The occupation of 8a′ in fluoramine from energy bounds alone

Fluoramine, NH₂F, has the mirror plane yz, with z pointing from N to F and the NH₂ bisector tilted by ω from −z towards +y. It has N–H = 1.03 Å, N–F = 1.42 Å, ∠HNH = 104° and ω = 70°. Ĥ is the Coulomb Hamiltonian of 12 electrons (6 more are frozen) in 9 orbitals: 4a′² 1a″² 5a′² 6a′² 2a″² 7a′² of Hartree–Fock (RHF) in cc-pVDZ, and the 3 virtual combinations closest to the STO-3G space. Its rounded integrals define a finite-basis problem, not the continuum one. Energies are in mEh, with totals counted from E(RHF) = −154.971 Eh. The Fock levels are 4a′ −1127 (57% on N), 1a″ −731 (40% on N), 5a′ −692 (66% on F), 6a′ −649 (74% on F), 2a″ −576 (63% on F), 7a′ −462 (75% on N), 8a′ 375 (63% on N), 9a′ 544 (60% on H) and 3a″ 562 (58% on H). Percentages are uncertified weights of orbitals on sets of like atoms and, below, of vectors in excitations i → a of the RHF determinant (only the largest are listed).

ψ is the lowest of 1292 ¹A′ states (in Cs), and A is the occupation of 8a′, the number of electrons in that orbital. Operators are projected on these states. Enclose ⟨A⟩ in ψ from the concavity of the lowest energy of Ĥ + λA, using a sharp floor under the second level and these trial states, found anew at each λ in fixed orbitals: configuration interaction truncated by excitation rank. Bounds are rounded outwards. Widths are taken from the printed bounds; other table entries, intermediate steps and diagnostics use unrounded values.

As exceptions, the worked example's bounds on ⟨A⟩, its δ, each λ* and ratios quoted in the text come from the printed numbers. The Ritz bound U is rounded up, and Temple's L down.

The RHF value is 0. A's spectrum lies between A₋ = 0 and A₊ = 2. With ψ as a trial state, the lowest ¹A′ level of Ĥ + λA obeys E₀(λ) ≤ E₀(0) + λ⟨A⟩. So ⟨A⟩ is enclosed by a Ritz bound U ≥ E₀(0) and Temple's L = E − σ²/(β − E) ≤ E₀(±λ), where E and σ are a trial state's mean energy and spread. β is the second level (at λ = 0, 86% 7a′ → 8a′) rounded down, and is proved by an untimed Cholesky factorization after lifting the lowest state. λ is in mEh.

CISDT (394 functions) has U = −77.0. At λ = 1000, L = −57.60 − 67.960²/(517 + 57.60) ≈ −65.7, so ⟨A⟩ ≥ (−65.7 + 77.0)/1000 ≈ 0.01. At λ = −100, L = −82.35 − 91.767²/(149 + 82.35) ≈ −118.8, so ⟨A⟩ ≤ (−77.0 + 118.8)/100 ≈ 0.42.
λ | E | σ | β | L | ⟨A⟩
−500 | −376.9 | 242 | −306 | −1203.8 | ≤ 2.26
−200 | −89.8 | 99.7 | 43 | −164.6 | ≤ 0.44
−100 | −82.4 | 91.8 | 149 | −118.8 | ≤ 0.42
−50 | −79.5 | 88.9 | 202 | −107.6 | ≤ 0.62
−20 | −78.0 | 87.4 | 233 | −102.6 | ≤ 1.28
0 | −77.1 | 86.5 | 254 | −99.7 | –
200 | −70.0 | 79.5 | 460 | −82.0 | ≥ −0.03
500 | −63.6 | 73.5 | 508 | −73.1 | ≥ 0.00
1000 | −57.6 | 68.0 | 517 | −65.7 | ≥ 0.01
2000 | −51.8 | 62.8 | 526 | −58.7 | ≥ 0.00

Summed over excited states, the uncertified curvature −E₀″(0) is χ = 2×0.0619²/719 (26% 6a′ → 8a′) + 2×0.0650²/911 (30% 2a″ 7a′ → 8a′ 3a″) + 2×0.0877²/1395 (15% 2a″ 7a′ → 9a′ 3a″) + 2×0.131²/1402 (16% 6a′² → 8a′²) + … ≈ 0.000141. If the uncertainty δ = U − L(0) = 22.7 and χ stayed constant, ±λ would give a width of 2δ/λ + χλ, which is least, 0.16, at λ* = √(45.4/0.000141) ≈ 570. At the two best λ, though, E − L is 8.0 and 36. Of the actual 0.41, rounding aside, about 85% comes from the errors of L, 9.0% from curvature and the rest from the error of U. Upper bounds E cannot replace L: doing so at λ = ±20 would claim [0.0440, 0.0465], and miss the true 0.0489.

For each trial space, trying round λ in a range set by λ*, the excitation gap and A's spread, and with the width in units of 0.0489, the distance from RHF's 0 to the uncertified true 0.0489:
trial | dimension | ms each | δ | λ* | best λ tried | lower | upper | width
RHF | 1 | <0.1 | 540 | 2800 | 2000, −100 | A₋ | A₊ | 41
CISD | 102 | 0.7 | 29 | 640 | 1000, −100 | 0.00 | 0.53 | 11
CISDT | 394 | 7 | 23 | 570 | 1000, −100 | 0.01 | 0.42 | 8.4
CISDTQ | 879 | 62 | 0.50 | 84 | 100, −50 | 0.039 | 0.066 | 0.55
CISDTQ5 | 1197 | 160 | 0.23 | 57 | ±50 | 0.041 | 0.059 | 0.37

From CISDT to CISDTQ5, δ shrinks 100-fold and the width 23-fold. The largest changes of occupation from RHF are 5a′ −0.019, 6a′ −0.026, 8a′ +0.049, 9a′ +0.024 and 3a″ +0.027 (uncertified).

Varying N–F, with new orbitals but λ kept near its best value above, CISDTQ5 gives:
N–F | RHF value | β − U | δ | λ | lower | upper
1.20 Å | 0 | 516 | 0.066 | ±50 | 0.0223 | 0.0274
1.42 Å | 0 | 333 | 0.23 | ±50 | 0.041 | 0.059
1.70 Å | 0 | 189 | 0.83 | ±50 | 0.101 | 0.169
1.90 Å | 0 | 129 | 1.7 | ±50 | 0.15 | 0.31
2.30 Å | 0 | 59 | 5.7 | 50, −20 | 0.28 | 0.87

So ⟨A⟩ rises at each step up to 1.70 Å.